A donor with 45 nuclei, in a field

An electron spin 1/2 has H = 900 Sᶻ + Σ A S·I (model values, MHz) with 1 × ³¹P (I = 1/2, A = 60), 4 × ²⁹Si (I = 1/2, A = 40), 4 × ²⁹Si (I = 1/2, A = 30), 12 × ²⁹Si (I = 1/2, A = 24) and 24 × ²⁹Si (I = 1/2, A = 12). Bound the lowest energy E at M = Sᶻ + Σ Iᶻ = −14, 0 and 16.

Bounds are rounded outwards (lower ones down, upper ones up), and the pieces' minima and the coefficients in Hψ/ψ are rounded down. Gains and percentages come from the printed bounds.

A star of bonds has no sign problem, so by Perron–Frobenius each group's total spin K is maximal in the lowest state, K = (1/2, 2, 2, 6, 12). Give each a piece A S·K + βSᶻ − μm, with m = Sᶻ + Kᶻ. These sum to H − μM if Σβ = 900 + 4μ, and then E ≥ μM + the sum of their minima. Their lower Breit–Rabi levels are −A/4 − μm − ½√(A²(K+½)² + 2Aβm + β²), or AK/2 ± β/2 − μm in the stretched states m = ±(K+½). With μ = 0, β = (224, 238, 179, 178, 81) gives E ≥ −130.949 − 164.276 − 123.449 − 166.478 − 116.377 = −701.529 at every M.

Barta's bound is E ≥ min Hψ/ψ for any ψ > 0, with the off-diagonal elements made negative. View a group as 2K qubits with n up, and take ψ = Π zⁿ. To the diagonal energy, flip-flops add −Σ|A|z(2K − n)/2 with the electron up, and −Σ|A|n/(2z) with it down.

M = −14. The basis state Sᶻ = −1/2, Kᶻ = (1/2, 2, 2, −6, −12) gives E ≤ −(900 + 60×1/2 + 40×2 + 30×2 − 24×6 − 12×12)/2 = −391. With μ = −15.2 the minima are:
  A = 60, β = 89.2, at m = 0: −15 − ½√(60² + 89.2²) ≥ −68.751
  A = 40, β = 125, at m = 1/2: −10 + 7.6 − ½√(100² + 5000 + 125²) ≥ −89.900
  A = 30, β = 124, at m = −1/2: −7.5 − 7.6 − ½√(75² − 3720 + 124²) ≥ −80.829
  A = 24, β = 278, at m = −7/2: −6 − 53.2 − ½√(156² − 46704 + 278²) ≥ −176.371
  A = 12, β = 223, at m = −25/2 (stretched): 72 − 111.5 − 190 ≥ −229.500
So E ≥ −68.751 − 89.900 − 80.829 − 176.371 − 229.500 + 212.8 = −432.551. With z = (3.28, 3.28, 2.32, 1.27, 0.388), Hψ/ψ is at least:
  electron up, Σn = 8: −517.752 + 128.4n₁ + 85.6n₂ + 49.8n₃ + 27.24n₄ + 8.328n₅, least at (0, 0, 0, 0, 8): −451.128
  electron down, Σn = 9: −221 − 39.147n₁ − 26.098n₂ − 21.466n₃ − 21.449n₄ − 21.464n₅, least at (1, 4, 4, 0, 0): −450.403
So E ≥ −451.128 by Barta. Diagonalizing 500 states certifies [−407.523, −407.522], with ⟨Kᶻ⟩ ≈ (0.39, 1.08, −0.01, −3.40, −11.61).

M = 0. The basis state Sᶻ = −1/2, Kᶻ = (1/2, 2, 2, 6, −10) gives E ≤ −(900 + 60×1/2 + 40×2 + 30×2 + 24×6 − 12×10)/2 = −547. With μ = −7.6 the minima are:
  A = 60, β = 130, at m = 0: −15 − ½√(60² + 130²) ≥ −86.590
  A = 40, β = 114, at m = 3/2: −10 + 11.4 − ½√(100² + 13680 + 114²) ≥ −94.355
  A = 30, β = 85, at m = 3/2: −7.5 + 11.4 − ½√(75² + 7650 + 85²) ≥ −67.690
  A = 24, β = 200, at m = 7/2: −6 + 26.6 − ½√(156² + 33600 + 200²) ≥ −135.874
  A = 12, β = 340.6, at m = −17/2: −3 − 64.6 − ½√(150² − 69482.4 + 340.6²) ≥ −198.964
So E ≥ −86.590 − 94.355 − 67.690 − 135.874 − 198.964 = −583.473. With z = (3.08, 3.08, 3.08, 3.08, 3.08), Hψ/ψ is at least:
  electron up, Σn = 22: −1189.64 + 122.4n₁ + 81.6n₂ + 61.2n₃ + 48.96n₄ + 24.48n₅, least at (0, 0, 0, 0, 22): −651.08
  electron down, Σn = 23: −221 − 39.741n₁ − 26.494n₂ − 19.871n₃ − 15.897n₄ − 7.949n₅, least at (1, 4, 4, 12, 2): −652.863
So E ≥ −652.863 by Barta. Diagonalizing 1300 states certifies [−555.89, −555.88], with ⟨Kᶻ⟩ ≈ (0.48, 1.90, 1.86, 5.36, −9.13).

M = 16. The basis state Sᶻ = −1/2, Kᶻ = (1/2, 2, 2, 6, 6) gives E ≤ −(900 + 60×1/2 + 40×2 + 30×2 + 24×6 + 12×6)/2 = −643. With μ = −4.6 the minima are:
  A = 60, β = 171.6, at m = 0: −15 − ½√(60² + 171.6²) ≥ −105.894
  A = 40, β = 169, at m = 3/2: −10 + 6.9 − ½√(100² + 20280 + 169²) ≥ −124.386
  A = 30, β = 127, at m = 3/2: −7.5 + 6.9 − ½√(75² + 11430 + 127²) ≥ −91.683
  A = 24, β = 105, at m = 11/2: −6 + 25.3 − ½√(156² + 27720 + 105²) ≥ −106.280
  A = 12, β = 309, at m = 11/2: −3 + 25.3 − ½√(150² + 40788 + 309²) ≥ −176.930
So E ≥ −105.894 − 124.386 − 91.683 − 106.280 − 176.930 − 73.6 = −678.773. With z = (6.154, 8.5, 11.67, 14.83, 30.67), Hψ/ψ is at least:
  electron up, Σn = 38: −7895.82 + 214.62n₁ + 190n₂ + 190.05n₃ + 189.96n₄ + 190.02n₅, least at (0, 4, 0, 12, 22): −675.86
  electron down, Σn = 39: −221 − 34.875n₁ − 22.353n₂ − 16.286n₃ − 12.81n₄ − 6.196n₅, least at (1, 4, 4, 12, 18): −675.679
So E ≥ −675.86 by Barta. Diagonalizing 306 states certifies [−652.475, −652.474], with ⟨Kᶻ⟩ ≈ (0.49, 1.96, 1.94, 5.78, 6.32).

Each bound's distance from the upper end of E's enclosure, relative to that end's gain below the basis state. The last two bounds optimize a log ψ that is quadratic in the n's:
M | gain | pieces | Barta | quadratic, lower | quadratic, upper
−14 | 16.522 | 151% | 264% | −409.72 (13%) | −407.481 (0.25%)
0 | 8.88 | 311% | 1092% | −563.99 (91%) | −555.66 (2.5%)
16 | 9.474 | 278% | 247% | −655.98 (37%) | −652.419 (0.58%)